Orientation of 1-iodopropyne in 30 kV/cm

Treat 1-iodopropyne (SMILES CC#CI) as a rigid symmetric top with B = 1.241 GHz. A static field of 30 kV/cm acts on its dipole of 0.97 D (B3LYP/def2-SVPD). The coupling is 0.5034 GHz per D·kV/cm. In units of B, rounded, with constants dropped and nuclear spin ignored,

H = J² − 11.8 cos θ,

where θ is the angle between axis and field. The angular momentum J has projection M = 3 on the field and K = 1 on the axis. Bound the lowest energy E in this sector, and its ⟨cos θ⟩. All claims are about this model, not about experiment.

Bounds, including derived ones and the tabulated min U and max U, are rounded outwards (lower ones down, upper ones up). Slacks come from the printed numbers.

Put c = cos θ and write the state's θ dependence as (1 − c)(1 + c)²f(c). Then H takes f to −(1 − c²)f″ + (−2 + 8c)f′ + (12 − 11.8c)f. Dropping the derivatives gives E ≥ 0.20, from c = 1. The field-free state f = 1 has ⟨c⟩ = 0.25 and ⟨c²⟩ = 1/6, so E ≤ 9.050.

For f = exp(∫W dc) the local energy is

U = 12 − 11.8c + (−2 + 8c)W − (1 − c²)(W′ + W²),

and Barta's inequalities put E between its least and greatest values on [−1, 1]. The least is concave in W, so finding a good polynomial W is a convex problem.

W = 1.28 gives U = 7.8016 − 1.56c + 1.6384c², with minimum 7.430 at c = 0.48.

W = 1.3582 − 0.1363c gives U ≈ 7.57519 − 0.29155c + 0.59943c² − 0.37025c³ + 0.01858c⁴, with minima 7.5310 at c = 0.36 and 7.5314 at c = 1.

W = 1.37408 − 0.18033c + 0.0314c² gives U ≈ 7.5440742 − 0.0139243c + 0.0835147c² − 0.170251c³ + 0.1178252c⁴ − 0.0113247c⁵ + 0.000986c⁶, with minima 7.543334 at c = 0.13 and 7.543333 at c = 0.67.

In the table, Ritz's upper bound uses a polynomial f of one degree more than W. Degree 25 gives E ≤ 7.54418285, which is 1.51 below the field-free state's energy. Slack is the distance from min U up to that bound, relative to 1.51. The moments are those of the dual optimum, an uncertified distribution on the lowest points of U.

degree of W | min U | slack | max U | Ritz | ⟨c⟩ | ⟨c²⟩ | time
0 | 7.43 | 7.6% | 11.0 | 7.68 | 0.492 | 0.242 | 30 ms
1 | 7.530 | 0.94% | 8.9 | 7.5494 | 0.481 | 0.293 | 60 ms
2 | 7.54333 | 0.056% | 7.95 | 7.544277 | 0.480 | 0.298 | 80 ms
3 | 7.54404 | 0.0095% | 7.71 | 7.54418378 | 0.480 | 0.298 | 100 ms
5 | 7.5441805 | 0.00016% | 7.562 | 7.54418285 | 0.480 | 0.298 | 200 ms

The state of degree 25 has ⟨c⟩ = 0.480 and ⟨c²⟩ = 0.298. Altogether 7.5441805 ≤ E ≤ 7.54418285, or about 9.362 GHz for 1-iodopropyne. Barta's lower bound is closer than Ritz's upper one at degree 0. The constant W = 11.8/8 would make U flat, and the bound exact, if the cos²θ coupling were W² ≈ 2.18 in place of 0.

E is concave in the coupling x = 11.8 of cos θ, with slope −⟨cos θ⟩. Lower bounds on either side (each from its own W), with the Ritz bound at x (rounded up), therefore enclose the slope. W of degree 0 gives E ≥ 8.83 at x = 8.8 and E ≥ 5.9 at 14.8, so (8.83 − 7.55)/3 ≤ ⟨cos θ⟩ ≤ (7.55 − 5.9)/3, or 0.42 ≤ ⟨cos θ⟩ ≤ 0.55. W of degree 1 gives E ≥ 8.005 at x = 10.8 and E ≥ 7.043 at 12.8, so (8.005 − 7.545)/1 ≤ ⟨cos θ⟩ ≤ (7.545 − 7.043)/1, or 0.460 ≤ ⟨cos θ⟩ ≤ 0.502. W of degree 5 gives E ≥ 7.558561 at x = 11.77 and E ≥ 7.529787 at 11.83, so (7.558561 − 7.544183)/0.03 ≤ ⟨cos θ⟩ ≤ (7.544183 − 7.529787)/0.03, or 0.47926 ≤ ⟨cos θ⟩ ≤ 0.47987. The mean dipole of 1-iodopropyne along the field is between 0.46488 and 0.46548 D.

Gaps and ratios use the printed bounds unless stated. Intermediate decimals and uncertified values are each rounded from full precision. The final lower bound is the table's at degree 5.